Ground-state bootstrap of four planar rotors with gear-like coupling

The angles φⱼ have period 2π, and nⱼ = −i ∂/∂φⱼ has no cut-off. H = 2n₁² + n₂² + n₃² + n₄² + V, with
  V = cos φ₁ + cos φ₂ + cos φ₃ + cos φ₄ − 6 cos(φ₁ + φ₂) − 6 cos(φ₁ + φ₃) − 6 cos(2φ₁ + φ₄).
Bound the ground energy E₀ on both sides.

Bounds are rounded outwards (lower ones down, upper ones up). Gaps and growth factors come from the printed numbers.

The ground state is invariant under (φ₁, φ₂, φ₃, φ₄) → (−φ₁, −φ₂, −φ₃, −φ₄) and (φ₂, φ₃) → (φ₃, φ₂). For an angle θ, write i[H, θ] = 2κm with [θ, m] = i, and V′ = i[m, V]. The stationarity of m sin tθ is the recursion 2κt⟨m cos tθ m⟩ = ⟨V′ sin tθ⟩ − ½κt³⟨cos tθ⟩. For instance, at t = 1:
  θ = 2φ₁ + φ₄: κ = 9, m = (4n₁ + n₄)/9, V′ = (−4 sin φ₁ − sin φ₄ + 24 sin(φ₁ + φ₂) + 24 sin(φ₁ + φ₃) + 54 sin(2φ₁ + φ₄))/9
    ⟨m cos θ m⟩ = (54 − ⟨cos 2φ₁⟩ − 4⟨cos(φ₁ + φ₄)⟩ − 81⟨cos(2φ₁ + φ₄)⟩ + 24⟨cos(φ₁ − φ₃ + φ₄)⟩ + 24⟨cos(φ₁ − φ₂ + φ₄)⟩ + 4⟨cos(3φ₁ + φ₄)⟩ + ⟨cos(2φ₁ + 2φ₄)⟩ − 24⟨cos(3φ₁ + φ₂ + φ₄)⟩ − 24⟨cos(3φ₁ + φ₃ + φ₄)⟩ − 54⟨cos(4φ₁ + 2φ₄)⟩)/324
  θ = φ₁ + φ₂: κ = 3, m = (2n₁ + n₂)/3, V′ = (−2 sin φ₁ − sin φ₂ + 18 sin(φ₁ + φ₂) + 12 sin(φ₁ + φ₃) + 24 sin(2φ₁ + φ₄))/3
    ⟨m cos θ m⟩ = (18 − ⟨cos φ₁⟩ − 2⟨cos φ₂⟩ − 9⟨cos(φ₁ + φ₂)⟩ + 12⟨cos(φ₂ − φ₃)⟩ + 2⟨cos(2φ₁ + φ₂)⟩ + ⟨cos(φ₁ + 2φ₂)⟩ + 24⟨cos(φ₁ − φ₂ + φ₄)⟩ − 18⟨cos(2φ₁ + 2φ₂)⟩ − 12⟨cos(2φ₁ + φ₂ + φ₃)⟩ − 24⟨cos(3φ₁ + φ₂ + φ₄)⟩)/36

For a real periodic F, H is the local energy ε = (H exp F)/exp F plus a positive form in the operators ∂ⱼ − ∂ⱼF. Take
  F = −0.2 cos φ₁ − 0.5 cos φ₂ − 0.5 cos φ₃ − 0.3 cos φ₄ + 0.6 cos(φ₁ + φ₂) + 0.6 cos(φ₁ + φ₃) + 0.3 cos(2φ₁ + φ₄)
  ∂₁F = 0.2 sin φ₁ − 0.6 sin(φ₁ + φ₂) − 0.6 sin(φ₁ + φ₃) − 0.6 sin(2φ₁ + φ₄)
  ∂₂F = 0.5 sin φ₂ − 0.6 sin(φ₁ + φ₂)
  ∂₃F = 0.5 sin φ₃ − 0.6 sin(φ₁ + φ₃)
  ∂₄F = 0.3 sin φ₄ − 0.3 sin(2φ₁ + φ₄)
  ε = −1.82 + 1.2 cos φ₁ + 0.74 cos φ₂ + 0.74 cos φ₃ + 0.7 cos φ₄ + 0.13 cos 2φ₁ − 4.2 cos(φ₁ + φ₂) − 4.2 cos(φ₁ + φ₃) + 0.24 cos(φ₁ + φ₄) + 0.125 cos 2φ₂ − 0.72 cos(φ₂ − φ₃) + 0.125 cos 2φ₃ + 0.045 cos 2φ₄ − 0.24 cos(2φ₁ + φ₂) − 0.24 cos(2φ₁ + φ₃) − 3.3 cos(2φ₁ + φ₄) − 0.3 cos(φ₁ + 2φ₂) − 0.3 cos(φ₁ + 2φ₃) − 0.72 cos(φ₁ − φ₃ + φ₄) − 0.72 cos(φ₁ − φ₂ + φ₄) − 0.24 cos(3φ₁ + φ₄) + 0.54 cos(2φ₁ + 2φ₂) + 0.72 cos(2φ₁ + φ₂ + φ₃) + 0.54 cos(2φ₁ + 2φ₃) − 0.09 cos(2φ₁ + 2φ₄) + 0.72 cos(3φ₁ + φ₂ + φ₄) + 0.72 cos(3φ₁ + φ₃ + φ₄) + 0.405 cos(4φ₁ + 2φ₄)
A sum of squares proves ε ≥ −14.2, so E₀ ≥ −14.2.

At level L, an operator O combines products of up to L of V's exponentials, and of up to L − 1 with one nⱼ. Every state has ⟨O†O⟩ ≥ 0, and the ground state is stationary and has ⟨O†[H, O]⟩ ≥ 0 too. The least and greatest ⟨H⟩ that they allow bound E₀, by exactly checked semidefinite duals. The gap is from the lower bound to the best trial energy, relative to the zero-point energy, E₀ − min V ≈ 9.39.

L | operators | lower, from ⟨O†O⟩ alone | lower | upper | gap | seconds
1 | 19 | −12.13 | −11.83 | none | 0.10 | 0.2
2 | 153 | −10.983 | −10.924 | −8.22 | 0.0040 | 160

Trial states give E₀ ≤ −9.89 (a product state) and E₀ ≤ −10.886 (all |nⱼ| ≤ 9). With constraints left out at level 2:

restriction | lower | distance from the best trial energy grows by
no exponential multiplies an nⱼ | −11.11 | ×5.9
no new operator uses φ₂ or φ₃ | −10.939 | ×1.4
no new operator uses φ₄ | −10.948 | ×1.6

The constraints bound other means too. The last two columns are uncertified.

mean of | certified at level 2, with ⟨H⟩ ≤ the trial energy | an optimum of ⟨O†O⟩ ≥ 0 at level 1 | product state
cos(φ₁ + φ₂) | [0.7859, 0.7951] | 0.79 | 0.77
cos(2φ₁ + φ₄) | [0.566, 0.609] | 0.62 | 0.52

Second-order perturbation theory gives −15.75, which is provably too low. The harmonic approximation min V + ½Σω, with min V ≈ −20.278 and ω ≈ 0.94, 3.62, 3.67, 12.53, gives −9.898, which is provably too high.